Bottom of the lowest band, from local energies, in an orthorhombic lattice with space group Pnma

A particle in the infinite continuum has H = −∇² + V, where

V = 2 C₁ − 1.5 C₂ − C₃
C₁ = sin y sin z
C₂ = cos x cos z
C₃ = sin 2x sin z

The coordinates are the phases bᵢ·r of the cell's reciprocal basis, so ∇² = ∂x² + 0.75∂y² + 1.25∂z², with energies in units of ħ²b₁²/2m. Reciprocal vectors G = (h, j, l) have integer entries, and |G|² = h² + 0.75j² + 1.25l². Bound the least energy E₀, which is measured from V's mean.

Bounds are rounded outwards (lower ones down, upper ones up). Percentages come from the printed numbers.

Term by term V ≥ −(2×1 + 1.5×1 + 1×1) = −4.5, and subdividing the cell proves V ≥ v = −3.2. To improve on E₀ ≥ −3.2, write H = (∇ + ∇S)†·(∇ + ∇S) + ε, with S real and periodic. Here ε = V + ∇²S − |∇S|² is the local energy of exp(−S). The first term is nonnegative and annihilates exp(−S), so min ε ≤ E₀ ≤ max ε (Barta).

Build S from C₁, C₂ and C₃. Each symmetrized wave C below has −∇²C = tC, so its coefficient in ∇Cᵢ·∇Cⱼ is that in CᵢCⱼ times (tᵢ + tⱼ − t)/2.

wave | t | size at most
C₁ | 2 | 1
C₂ | 2.25 | 1
C₃ | 5.25 | 1
C₄ = cos 2y | 3 | 1
C₅ = cos 2x | 4 | 1
C₆ = sin 2x sin y | 4.75 | 1
C₇ = cos 2z | 5 | 1
C₈ = sin x sin 2z | 6 | 1
C₉ = cos x sin y sin 2z | 6.75 | 1
C₁₀ = cos 2y cos 2z | 8 | 1
C₁₁ = cos 2x cos 2z | 9 | 1
C₁₂ = sin 2x sin y cos 2z | 9.75 | 1
C₁₃ = sin 3x sin 2z | 14 | 1
C₁₄ = cos 4x | 16 | 1
C₁₅ = cos 4x cos 2z | 21 | 1

C₁² = 1/4 − (1/4) C₄ − (1/4) C₇ + (1/4) C₁₀, so |∇C₁|² = 1/2 − (1/8) C₄ + (1/8) C₇ − (1/2) C₁₀
C₁C₂ = (1/2) C₉, so ∇C₁·∇C₂ = −(5/8) C₉
C₁C₃ = (1/2) C₆ − (1/2) C₁₂, so ∇C₁·∇C₃ = (5/8) C₆ + (5/8) C₁₂
C₂² = 1/4 + (1/4) C₅ + (1/4) C₇ + (1/4) C₁₁, so |∇C₂|² = 9/16 + (1/16) C₅ − (1/16) C₇ − (9/16) C₁₁
C₂C₃ = (1/4) C₈ + (1/4) C₁₃, so ∇C₂·∇C₃ = (3/16) C₈ − (13/16) C₁₃
C₃² = 1/4 − (1/4) C₇ − (1/4) C₁₄ + (1/4) C₁₅, so |∇C₃|² = 21/16 − (11/16) C₇ + (11/16) C₁₄ − (21/16) C₁₅

For S = s₁C₁ + s₂C₂ + s₃C₃, ε has mean −0.5 s₁² − 0.5625 s₂² − 1.3125 s₃², and its terms include C₁ times 2 − 2 s₁, C₂ times −1.5 − 2.25 s₂ and C₃ times −1 − 5.25 s₃.

The coefficients 1, −2/3 and −4/21 would make ∇²S cancel V. Tuned for a term-by-term estimate, S = 0.43 C₁ − 0.53 C₂ − 0.19 C₃ gives
ε = −0.2978375 + 1.14 C₁ − 0.3075 C₂ − 0.0025 C₃ + 0.0231125 C₄ − 0.01755625 C₅ + 0.102125 C₆ + 0.0192625 C₇ − 0.0377625 C₈ − 0.284875 C₉ + 0.09245 C₁₀ + 0.15800625 C₁₁ + 0.102125 C₁₂ + 0.1636375 C₁₃ − 0.02481875 C₁₄ + 0.04738125 C₁₅.
The waves add up to at most 2.5232 in size, so E₀ ≥ −2.822.

Tuned for the true minimum, S = 0.57 C₁ − 0.42 C₂ − 0.18 C₃ gives
ε = −0.3042 + 0.86 C₁ − 0.555 C₂ − 0.055 C₃ + 0.0406125 C₄ − 0.011025 C₅ + 0.12825 C₆ − 0.0073125 C₇ − 0.02835 C₈ − 0.29925 C₉ + 0.16245 C₁₀ + 0.099225 C₁₁ + 0.12825 C₁₂ + 0.12285 C₁₃ − 0.022275 C₁₄ + 0.042525 C₁₅.
At (0, π/2, 3π/2), ε ≈ −1.210, and subdivision proves −1.225 ≤ ε ≤ 1.03 everywhere.

Since min ε is concave in S, it can be maximized numerically, and then proved by subdivision. The listed waves join S in order of their terms' sizes in the last ε above. The shortfall is measured from the upper end of −0.6904 ≤ E₀ ≤ −0.6903, which Ritz's method and a Schur complement give in 502 fully symmetric functions (the ground state is positive, so it has that symmetry).

waves in S | rounded coefficients of C₁, C₂, C₃ | E₀ ≥ | relative shortfall | time
C₁, C₂ and C₃ | 0.57, −0.42, −0.18 | −1.225 | 77% | 78 ms
+ C₉, C₁₀ | 0.81, −0.53, −0.15 | −1.074 | 56% | 0.3 s
+ C₆, C₁₂, C₁₃ | 0.80, −0.47, −0.15 | −0.995 | 44% | 0.3 s
+ C₄, C₅, C₇, C₈, C₁₁, C₁₄, C₁₅ | 0.79, −0.52, −0.17 | −0.820 | 19% | 4.8 s
+ 15 more from the previous row's ε | 0.88, −0.57, −0.18 | −0.735 | 6.5% | 1.0 s

Add one wave to C₁, C₂ and C₃ and optimize again, for six of the twelve others. C₆ with a rounded coefficient of 0.053 gives E₀ ≥ −1.134 (removing 17% of the shortfall), C₉ with −0.018 gives −1.196 (5.4%), C₁₀ with 0.019 gives −1.200 (4.7%), C₁₁ with 0.0094 gives −1.207 (3.4%) and C₁₂ with 0.024 gives −1.150 (14%). C₁₃ removes little or nothing.

Second-order perturbation theory gives −2²×(1/4)/2 − 1.5²×(1/4)/2.25 − 1²×(1/4)/5.25 ≈ −0.7976, which is provably too low, by about 16% of |E₀|.